Casimir bounds for a Heisenberg magnet on a tree of nine sites

Site i has spin sᵢ and spin vector Sᵢ (ħ = 1). Enclose the lowest eigenvalue E₀ of
  (a) H = S₁·S₂ + 2S₂·S₃ + 2S₃·S₄ + 2S₃·S₅ + 2S₄·S₆ + S₅·S₇ + S₅·S₈ + S₈·S₉, with spin 3/2 on sites 1, 2, 3, 4, 5, 6 and 8; 1 on sites 7 and 9
  (b) H = 2S₁·S₂ − S₂·S₃ − S₃·S₄ + 2S₃·S₅ + 2S₄·S₆ + 2S₅·S₇ + 2S₅·S₈ − S₈·S₉, with all spins 1/2
  (c) H = S₁·S₂ + S₂·S₃ + S₃·S₄ + S₃·S₅ + S₄·S₆ + S₅·S₇ + S₅·S₈ + S₈·S₉, with all spins 3/2
  (d) H = 2S₁·S₂ + S₂·S₃ + S₃·S₄ + S₃·S₅ + 2S₄·S₆ + 2S₅·S₇ + 4S₅·S₈ + 4S₈·S₉, with all spins 1/2

Bounds are rounded outwards (lower ones down, upper ones up). Percentages come from the rounded numbers as printed.

(a) Giving each term its own lowest eigenvalue, E₀ ≥ −85/2. Larger blocks can do better, and the addition of angular momenta solves some of them.

If the spins of two groups of sites add up to p ≥ q, the scalar product of their spin vectors is at least −q(p + 1). Allowing stars (a site with some of its neighbours), write H as the sum of the left sides in
  S₄·S₆ ≥ −(3/2)·(5/2) = −15/4
  S₈·S₉ ≥ −1·(5/2) = −5/2
  S₂·(S₁ + S₃) ≥ −(3/2)·4 = −6
  S₃·(S₂ + S₄ + S₅) ≥ −(3/2)·(11/2) = −33/4
  S₄·(S₃ + S₆) ≥ −6
  S₅·(S₃ + S₇ + S₈) ≥ −(3/2)·5 = −15/2
The shared terms add up: 1 + 1 = 2 for S₄·S₆, S₂·S₃, S₃·S₄, S₃·S₅. So E₀ ≥ −34.

For an upper bound, take the state with
  S₁ + S₃ + S₆ + S₇ (spin 11/2) and S₂ + S₄ + S₅ (spin 9/2) coupled to spin 1 up, with scalar product −117/4 and ⟨S₁ᶻ⟩ = ⟨S₃ᶻ⟩ = ⟨S₆ᶻ⟩ = 39/44, ⟨S₂ᶻ⟩ = ⟨S₄ᶻ⟩ = ⟨S₅ᶻ⟩ = −3/4, ⟨S₇ᶻ⟩ = 13/22
  S₈ and S₉ coupled to spin 1/2 up, with scalar product −5/2 and ⟨S₈ᶻ⟩ = 5/6, ⟨S₉ᶻ⟩ = −1/3
In a group of sites at its largest spin p, Sᵢ acts as sᵢ/p times the group's spin, and an inner bond gives sᵢsⱼ. The moments follow from a rule: if spins p and q are coupled to total spin S with Sᶻ = S, the first has the mean z component [S(S+1) + p(p+1) − q(q+1)]/(2S + 2). A bond between separate factors of the state gives ⟨Sᵢᶻ⟩⟨Sⱼᶻ⟩. This gives ⟨H⟩ = −117/44 + 2·(−117/44) + 2·(−117/44) + 2·(−117/44) + 2·(−117/44) − 39/22 + (−3/4)·(5/6) − 5/2 = −2537/88 ≤ −28.8295.

Hence −34 ≤ E₀ ≤ −28.8295, a gap of 18% of the trial energy's depth below the spectrum's mean (at 0).

(b) Term by term, E₀ ≥ −33/4.

Allowing stars, write H as the sum of the left sides in
  −S₂·S₃ ≥ −1/4
  −S₃·S₄ ≥ −1/4
  −S₈·S₉ ≥ −1/4
  2S₁·S₂ ≥ −2·(1/2)·(3/2) = −3/2
  2S₄·S₆ ≥ −3/2
  2S₅·(S₃ + S₇ + S₈) ≥ −2·(1/2)·(5/2) = −5/2
So E₀ ≥ −25/4 = −6.25.

For an upper bound, take the state with
  S₃ + S₇ + S₈ (spin 3/2) and S₅ coupled to spin 1 up, with scalar product −5/4 and ⟨S₃ᶻ⟩ = ⟨S₇ᶻ⟩ = ⟨S₈ᶻ⟩ = 5/12, ⟨S₅ᶻ⟩ = −1/4
  the singlets S₁·S₂ = S₄·S₆ = −3/4
  S₉ᶻ = 1/2
This gives ⟨H⟩ = 2·(−3/4) + 2·(−5/12) + 2·(−3/4) + 2·(−5/12) + 2·(−5/12) − (5/12)·(1/2) = −137/24 ≤ −5.7083.

Hence −6.25 ≤ E₀ ≤ −5.7083, a gap of 9.5% of the trial energy's depth below the spectrum's mean (at 0). Numerically (uncertified) E₀ ≈ −5.8302, so the lower bound has 77% of the slack.

(c) Term by term, E₀ ≥ −30.

Allowing stars, write H as the sum of the left sides in
  S₈·S₉ ≥ −(3/2)·(5/2) = −15/4
  S₂·(S₁ + S₃) ≥ −(3/2)·4 = −6
  S₄·(S₃ + S₆) ≥ −6
  S₅·(S₃ + S₇ + S₈) ≥ −(3/2)·(11/2) = −33/4
So E₀ ≥ −24.

For an upper bound, take the state with
  S₁ + S₃ + S₆ (spin 9/2) and S₂ + S₄ (spin 3) coupled to spin 3/2 up, with scalar product −33/2 and ⟨S₁ᶻ⟩ = ⟨S₃ᶻ⟩ = ⟨S₆ᶻ⟩ = 11/10, ⟨S₂ᶻ⟩ = ⟨S₄ᶻ⟩ = −9/10
  S₈ and S₅ + S₉ (spin 3) coupled to spin 3/2 down, with scalar product −6 and ⟨S₅ᶻ⟩ = ⟨S₉ᶻ⟩ = −6/5, ⟨S₈ᶻ⟩ = 9/10
  S₇ᶻ = 3/2
This gives ⟨H⟩ = −11/4 − 11/4 − 11/4 + (11/10)·(−6/5) − 11/4 + (−6/5)·(3/2) − 3 − 3 = −20.12.

Hence −24 ≤ E₀ ≤ −20.12, a gap of 19% of the trial energy's depth below the spectrum's mean (at 0).

(d) Term by term, E₀ ≥ −51/4.

Allowing stars, write H as the sum of the left sides in
  S₁·S₂ ≥ −(1/2)·(3/2) = −3/4
  S₄·S₆ ≥ −3/4
  2S₈·S₉ ≥ −2·(1/2)·(3/2) = −3/2
  S₂·(S₁ + S₃) ≥ −(1/2)·2 = −1
  S₄·(S₃ + S₆) ≥ −1
  S₅·(S₇ + S₈) ≥ −1
  S₅·(S₃ + S₇ + S₈) ≥ −(1/2)·(5/2) = −5/4
  2S₈·(S₅ + S₉) ≥ −2·(1/2)·2 = −2
Here 1 + 1 = 2 for S₁·S₂, S₄·S₆, S₅·S₇; 2 + 2 = 4 for S₈·S₉; 1 + 1 + 2 = 4 for S₅·S₈. So E₀ ≥ −37/4 = −9.25.

For an upper bound, take 2a + b, where a = (1,2)(4,6)(5,7)(8,9), b = (1,2)(4,6)(5,8)(7,9) are products of singlets (↑↓ − ↓↑)/√2, with the free spin up. Between two of them, Sᵢ·Sⱼ is −3/4 or 3/4 times the overlap if their bonds link i to j in an odd or even number of steps, and otherwise 0. So
  ⟨a|H|a⟩ = (3/4)(−2 − 2 − 2 − 4) = −15/2
  ⟨a|b⟩ = 1/2, ⟨a|H|b⟩ = (3/8)(−2 − 2 − 2 − 4 − 4) = −21/4
  ⟨b|H|b⟩ = (3/4)(−2 − 2 − 4) = −6
and ⟨H⟩ = [4·(−15/2) + 4·(−21/4) − 6]/[4 + 4·(1/2) + 1] = −57/7 ≤ −8.1428.

Hence −9.25 ≤ E₀ ≤ −8.1428, a gap of 14% of the trial energy's depth below the spectrum's mean (at 0). Numerically E₀ ≈ −8.4547, so the lower bound has 72% of the slack.